Dicke model of 10 qubits with a diamagnetic term

N = 10 qubits with Pauli matrices X, Y, Z couple to an untruncated mode through q = a + a† and y = ΣXᵢ/√N. In units of a's quantum,
H = a†a + 0.5ΣZᵢ + 0.25q² + 0.5qy.
Enclose the ground energy E over all spin sectors, and ⟨q²⟩.

Bounds and percentage ranges are rounded outwards (lower ends down, upper ends up), and product states' energies are rounded up. Gaps and percentage errors come from the printed numbers.

With |A|² = A†A, a†a = |a − a†|²/4 + q²/4 − 1/2, so the commuting coordinates x = (q, y) have the potential xᵀKx/4, with K = [2, 1; 1, 0]. The qubits' splitting is Δ = 1. If their total spin were an oscillator (Holstein–Primakoff), the squared frequencies would be the eigenvalues of diag(1, 1)(K + diag(0, 1)), so z² − 3z + 1 = 0 and z ≈ 0.382, 2.62. The unrounded roots estimate E as (Σ√z − 2)/2 − 5 ≈ −4.88197. A product state with ⟨X⟩ = 0, and each mode in its best Gaussian state, gives E ≤ −4.79289. Ritz's method on 891 permutation-symmetric states about it gives E ≤ −4.87964, a gain of C ≈ 0.0868.

From below, subtract |A|²/4 for one operator A on each mode and each qubit, as if the ground state were a Gaussian in x.
For a: A = (a − a†) + 1.34q + 0.45y. Its commutator leaves (1.34 − 1)/2 = 0.17.
For a qubit: A = −icY + 1.02(X − y/√10) + (0.44q + 0.91y)/√10. Its own X has the weight 1.02 + (0.91 − 1.02)/10 = 1.009, so c = 1/1.009 ≈ 0.9910803 makes the commutator supply 0.5Z. In the sum over the group, Σ(X − y/√N)² = N − y² and its cross terms cancel, so the group costs 10(c² + 1.02²)/4 ≤ 5.05661.
Let W's rows be the linear forms in x that end each A. What is left of K is
K + diag(0, 1.02²) − WᵀW = [0.0108, −0.0034; −0.0034, 0.0098].
That is positive semidefinite, with the nonzero pivots 0.011, 0.0087, so E ≥ 0.17 − 5.05661 = −4.88661.

With more digits, and with parts of W left out:
restriction | lower bound | gap/C | time
no x in the mode's A (adiabatic) | −5.501 | 7.2 | 10 ms
W diagonal | −5.323 | 5.1 | 10 ms
no q in the qubits' A | −4.936 | 0.65 | 10 ms
no y in the mode's A | −4.995 | 1.3 | 10 ms
no restriction | −4.88020 | 0.0065 | 10 ms
The oscillator estimate is too low by 2.0% to 2.7% of C.

Re-optimized squares give H + 0.05q² ≥ −4.83771 and H − 0.05q² ≥ −4.92655. Subtracting E ≤ −4.87964 and dividing shows 0.8386 ≤ ⟨q²⟩ ≤ 0.9382 in the ground state, where a's vacuum has 1.

With one thing changed, and C taken afresh in each row:
change | product state's ⟨X⟩ | its energy | oscillator estimate | E | gap/C
mode–qubit couplings × 0.25 | 0 | −4.7928932 | −4.7975148 | [−4.7975118, −4.7975108] | 2.2e-4
× 0.5 | 0 | −4.792893 | −4.811961 | [−4.811903, −4.811887] | 8.4e-4
× 0.75 | 0 | −4.79289 | −4.83833 | [−4.83796, −4.83785] | 0.0024
× 1.5 | 0.458 | −4.827 | unstable | [−5.101, −5.074] | 0.11
× 2 | 0.866 | −6.042 | unstable | [−6.262, −6.108] | 2.3
each N × 4 | 0 | −19.79289 | −19.88197 | [−19.88151, −19.88134] | 0.0019
each N × 20 | 0 | −99.792893 | −99.881966 | [−99.881874, −99.881838] | 4.0e-4